Casimir inequalities for a spin-1 Heisenberg strip with three sites, three pentagons and two hexagons per cell

Each cell n ∈ ℤ has spins aₙ, bₙ and cₙ of length 1 (ħ = 1), and

H = Σₙ [aₙ·bₙ + cₙ·aₙ₊₂ + aₙ·aₙ₊₁ + bₙ·cₙ + bₙ·cₙ₊₁].

Bound the ground-state energy per cell, e, in exact rationals by adding angular momenta.

Bounds and percentage ranges are rounded outwards (lower ends down, upper ends up), but a fraction's decimal after ≈ is rounded to the nearest. The gap and percentages come from the printed bounds.

Averaged over n, let x = ⟨aₙ·bₙ + cₙ·aₙ₊₂⟩/2, y = ⟨aₙ·aₙ₊₁⟩, z = ⟨bₙ·cₙ⟩ and u = ⟨bₙ·cₙ₊₁⟩, so that e = 2x + y + z + u. A block here is two groups of spins, with one coupling inside each and one between them. The pairs in a group of total length A add up to [A(A + 1) − Σs(s + 1)]/2, and groups of lengths A ≥ B have a scalar product in [−B(A + 1), AB]. A block's lowest level, averaged over its images under the lattice's symmetries, is a linear inequality on the means, and a linear program combines these.

Single bonds give x ≥ −2, y ≥ −2, z ≥ −2 and u ≥ −2, so e ≥ −4 − 2 − 2 − 2 = −10.

Blocks of three spins:
- a₃·(c₁ + b₃) ≥ −1×(2 + 1), so x ≥ −3/2 (the last optimum had −2).
- a₂·(a₁ + a₃) ≥ −1×(2 + 1), so y ≥ −3/2 (was −2).
- b₁·(c₁ + c₂) ≥ −1×(2 + 1), so z + u ≥ −3 (was −4).
Then e = 2x + y + (z + u) ≥ −3 − 3/2 − 3 = −15/2 = −7.5. An optimal point is x = −3/2, y = −3/2, z = −3/2, u = −3/2.

Blocks of four spins:
- a₃·(c₁ + a₂ + b₃) ≥ −1×(3 + 1), so 2x + y ≥ −4 (was −9/2).
- a₂·(a₁ + b₂ + a₃) ≥ −1×(3 + 1), so x + 2y ≥ −4 (was −9/2).
- b₁·(a₁ + c₁ + c₂) ≥ −1×(3 + 1), so x + z + u ≥ −4 (was −9/2).
Then e = (1/3)(2x + y) + (1/3)(x + 2y) + (x + z + u) ≥ −4/3 − 4/3 − 4 = −20/3 ≈ −6.6667. An optimal point is x = −4/3, y = −4/3, z = −5/3, u = −1.

Blocks of five spins:
- a₃·(c₁ + a₂ + b₃ + a₄) ≥ −1×(4 + 1), so x + y ≥ −5/2 (was −8/3).
Then e = (x + y) + (x + z + u) ≥ −5/2 − 4 = −13/2 = −6.5. An optimal point is x = −1, y = −3/2, z = −2, u = −1. Such blocks of six gain nothing in x, y, z and u alone.

Bring in the uncoupled p = ⟨aₙ·cₙ + bₙ·aₙ₊₂⟩/2, q = ⟨bₙ·bₙ₊₁ + cₙ·cₙ₊₁⟩/2 and r = ⟨aₙ·cₙ₊₁ + bₙ·aₙ₊₃⟩/2, which must cancel in the end:
- With c₁ + a₂ + a₃ of length 0, 1, 2 or 3, −c₂·(c₁ + a₂ + a₃) + c₁·a₂ + c₁·a₃ + a₂·a₃ is at least 0 − 3 = −3, −1 − 2 = −3, −2 + 0 = −2 or −3 + 3 = 0, so x + y − p − q ≥ −3.
- With a₁ + c₁ + c₂ of length 0, 1, 2 or 3, 3 b₁·(a₁ + c₁ + c₂) + a₁·c₁ + a₁·c₂ + c₁·c₂ is at least 0 − 3 = −3, −6 − 2 = −8, −9 + 0 = −9 or −12 + 3 = −9, so 3x + 3z + 3u + p + q + r ≥ −9.
- With a₁ + a₂ of length 0, 1 or 2, −c₂·(a₁ + a₂) + a₁·a₂ is at least 0 − 2 = −2, −1 − 1 = −2 or −2 + 1 = −1, so y − p − r ≥ −2.
- With a₁ + c₁ of length 0, 1 or 2, −2 c₂·(a₁ + c₁) + a₁·c₁ is at least 0 − 2 = −2, −2 − 1 = −3 or −4 + 1 = −3, so p − 2q − 2r ≥ −3.
Then e = (2/5)(x + y) + (1/5)(2x + y) + (1/5)(x + y − p − q) + (1/3)(3x + 3z + 3u + p + q + r) + (1/5)(y − p − r) + (1/15)(p − 2q − 2r) ≥ −1 − 4/5 − 3/5 − 3 − 2/5 − 1/5 = −6. An optimal point is x = −3/2, y = −1, z = −1, u = −1, p = 0, q = 1/2, r = 1.

Bring in the uncoupled t = ⟨aₙ·aₙ₊₂⟩, which must cancel in the end:
- With a₁ + c₁ + a₂ + a₃ of length 0, 1, 2, 3 or 4, −c₂·(a₁ + c₁ + a₂ + a₃) + a₁·c₁ + a₁·a₂ + a₁·a₃ + c₁·a₂ + c₁·a₃ + a₂·a₃ is at least −4, −4, −3, −1 or 2, so x + 2y − q − r + t ≥ −4.
- With a₁ + b₁ of length 0, 1 or 2, −a₃·(a₁ + b₁) + a₁·b₁ is at least 0 − 2 = −2, −1 − 1 = −2 or −2 + 1 = −1, so x − p − t ≥ −2.
Then e = (1/3)(x + y) + (1/3)(x + 2y − q − r + t) + (1/3)(3x + 3z + 3u + p + q + r) + (1/3)(x − p − t) ≥ −5/6 − 4/3 − 3 − 2/3 = −35/6 ≈ −5.8333. An optimal point is x = −3/2, y = −1, z = −11/9, u = −11/18, p = 1/2, q = 0, r = 1/2, t = 0.

All two-group blocks of up to six among nine consecutive spins (ordered a₁, b₁, c₁, a₂, …), with 17 unknowns, give e ≥ −5.5282 from 16 inequalities, a separate certificate that is not printed. The uncoupled p, q, r and t were picked with hindsight, by trying subsets of the means in this program's certificate.

From above, take products of blocks in which two groups at full length are coupled to their least total spin. The projection theorem gives the moments, and a bond between blocks has their product. Periods of 1, 2 and 3 cells were searched.
- Single spins, repeated every two cells: point a₁, c₁, c₂ up and b₁, a₂, b₂ down. Then x = (−2×1 + 2×1)/4 = 0, y = −1, z = −1 and u = −1, so e ≤ −3.
- Pairs, repeated every two cells: couple b₁ with c₂ to a singlet, so that ⟨b₁·c₂⟩ = −2; point a₁, b₂ up and c₁, a₂ down. Then x = (2×0 − 2×1)/4 = −1/2, y = −1, z = 0 and u = (−2 − 1)/2 = −3/2, so e ≤ −7/2 = −3.5.
- Up to five spins, repeated every two cells: couple a₁ + c₂ (spin 2) with b₁ to total spin 1, pointing up, so that, for example, ⟨a₁·b₁⟩ = −3/2, ⟨aᶻ₁⟩ = 3/4 and ⟨bᶻ₁⟩ = −1/2; likewise a₂ + c₃ with b₂, pointing down. Then x = (−2×3/2 − 2×9/16)/4 = −33/32, y = −9/16, z = 3/8 and u = −3/2, so e ≤ −15/4 = −3.75.

Numerically, locally translation-invariant density matrices on 7 spins certify e ≥ −5.387 (0.3 s for the best cluster tried), and a matrix-product state of bond dimension 32 certifies e ≤ −4.730 (3 s). The gap between the rational bounds −5.5282 (from all two-group blocks) and −15/4 is 1.78, about 38% of |e| ≈ 4.730. By the numerical bounds, the rational lower bound's own error is 7 to 45% of that gap.

The matrix-product state has x = −0.780, y = −1.007, z = −0.886, u = −1.278, p = −0.085, q = 0.360, r = 0.442 and t = 0.609 (uncertified). Its excess over −35/6, which includes its own error, is the sum of each inequality's slack times its multiplier:

inequality | slack | multiplier | product
x + y ≥ −5/2 | 0.713 | 1/3 | 0.238
x + 2y − q − r + t ≥ −4 | 1.013 | 1/3 | 0.338
3x + 3z + 3u + p + q + r ≥ −9 | 0.885 | 1/3 | 0.295
x − p − t ≥ −2 | 0.696 | 1/3 | 0.232

These products, from the rounded means, add up to 1.103.

With coupling J on the u bonds, e = 2x + y + z + Ju. Keep to coupled pairs. Other blocks then matter too:
- b₁·(a₁ + c₁) ≥ −1×(2 + 1), so x + z ≥ −3.
- b₁·(a₁ + c₂) ≥ −1×(2 + 1), so x + u ≥ −3.

J | optimal x, y, z, u | e ≥
0 to 1 | −1, −3/2, −2, −1 | −11/2 − J
1 to 4 | −1, −3/2, −1, −2 | −9/2 − 2J